Closed-walk bounds for the Γ-matrix Kitaev model on a 1/4-depleted triangular lattice, K = (1, 1, 1, 1)

Spins 3/2, each with five anticommuting Hermitian matrices Γ that square to 1, sit on an infinite triangular lattice with 1/4 of its sites removed. Its 2D cell has six sites (A1, A2, B1, B2, C1, C2), and C1(1,0) is C1 shifted by (1,0) cells. Each cell's 13 bonds form four symmetry classes:
class 1, K₁ = 1: A1–A2 (making dimers)
class 2, K₂ = 1: B1–C1(1,0), B1–C2, B2–C1, B2–C2(0,−1) (making chains)
class 3, K₃ = 1: A1–B1, A1–B2, A2–B1, A2–B2 (making squares)
class 4, K₄ = 1: A1–C1, A1–C2, A2–C1(1,0), A2–C2(0,−1) (making chains)
A site uses a different Γ for each of its bonds in H = Σ K ΓᵢΓⱼ. Bound the ground-state energy per site, e, without assuming a flux sector.

Bounds are rounded outwards (lower ones down, upper ones up), and any percentage after “over” down. Gaps come from the printed bounds.

Kitaev's mapping turns H into free Majorana fermions with conserved bond signs uᵢⱼ = −uⱼᵢ = ±1. For the best signs, e = −⟨|ε|⟩/2, averaged over the eigenvalues ε of Mᵢⱼ = iKuᵢⱼ. Row sums show |ε| ≤ 5. The moments μₙ = ⟨εⁿ⟩ count closed walks, and odd loops cancel against their reverses. Let w₁, w₂, w₃, w₄, w₅ be the mean product of iu around these loops, from −1 (π flux) to 1:
w₁: A1–A2–B1–C2, four squares a cell
w₂: A1–B1–A2–B2, one square a cell
w₃: A1–B2–C2(0,−1)–A2–B1–C2, two hexagons a cell
w₄: A1–B2–A2–C1(1,0)–B1–C2, two hexagons a cell
w₅: A1–C1–B2–A2–B1–C2, two hexagons a cell
With ΣK² = 5 at A1, 4 at B1 and 4 at C1,
  μ₂ = 13/3
  μ₄ = 101/3 + (16/3)w₁ + (4/3)w₂
  μ₆ = 919/3 + 104w₁ + 26w₂ + 4w₃ + 4w₄ + 4w₅
  μ₈ = 9017/3 + (4672/3)w₁ + (1144/3)w₂ + (304/3)w₃ + (272/3)w₄ + (304/3)w₅ + 48v
where −1 ≤ v ≤ 1 averages the ten further loops a cell that 8 steps can trace.

Cauchy–Schwarz gives e ≥ −√μ₂/2 ≥ −1.0409. An even polynomial that touches t = |ε| from above at 3/2 and 5/2 uses more:
  17775 + 15244t² − 1328t⁴ + 64t⁶ − 30720t = (2t − 3)²(2t − 5)²(79 + 32t + 4t²) ≥ 0.
Averaging gives 30720⟨|ε|⟩ ≤ 176185/3 − (1280/3)w₁ − (320/3)w₂ + 256w₃ + 256w₄ + 256w₅, which is at most 180089/3, at w₁ = −1, w₂ = −1, w₃ = 1, w₄ = 1 and w₅ = 1. So e ≥ −180089/184320 > −0.9771.

For a trial sector, take u = 1 along each bond as listed, but −1 on B1–C1(1,0) and A1–B2, repeated in every cell. Then w₁ = −1, w₂ = −1, w₃ = 1, w₄ = 1 and w₅ = 1, and this sector has μ₄ = 27 and μ₆ = 565/3. Hölder's inequality gives e ≤ −√(μ₂³/μ₄)/2 ≤ −0.8680, and polynomials under |ε| of degree 8, 12 and 60 give −0.9211, −0.9464 and −0.9609. An uncertified band sum is −0.9610.

Any even polynomial above |ε| on [0, 5] bounds e from below once every loop is given its worst flux. A linear program picks one of each degree, and Sturm's theorem checks it. The last two columns describe the uncertified optimum, and like the gap they use the loop relations.
degree | loop types | e ≥ | with loop relations | relative gap to −0.9609 | touches at t | w₁, w₂, w₃, w₄
2 | 0 | −1.0409 | −1.0409 | 8.3% | 2.1 | –
4 | 2 | −1.0204 | −1.0204 | 6.2% | 2.0, 5.0 | −1, −1
6 | 5 | −0.9737 | −0.9737 | 1.3% | 1.2, 2.7 | −1, −1, 1, 1
8 | 10 | −0.9737 | −0.9712 | 1.1% | 1.2, 2.7, 5.0 | −1, −1, 1, 1
10 | 39 | −0.9737 | −0.9633 | 0.25% | 0.9, 2.3, 2.9 | −1, −1, 1, 1
12 | 252 | −0.9737 | −0.9629 | 0.21% | 0.9, 2.3, 2.9, 5.0 | −1, −1, 1, 1
The 5918 loop relations at degree 12 are among the linear inequalities that follow when two loops' signs fix that of a third.

The best lower bound is the table's entry for degree 12 with loop relations, from a separate polynomial that isn't printed. So −0.9629 ≤ e ≤ −0.9609. At degree 12 with the loop relations, w₁ ≥ −0.9 would force e ≥ −0.9607, so over 95% of those squares have π flux; and w₂ ≥ −0.79 would force e ≥ −0.9608, so over 89% of those squares have π flux; and w₃ ≤ 0.87 would force e ≥ −0.9607, so over 93% of those hexagons have zero flux. Only w₁, w₂ and w₃ were tested in this way.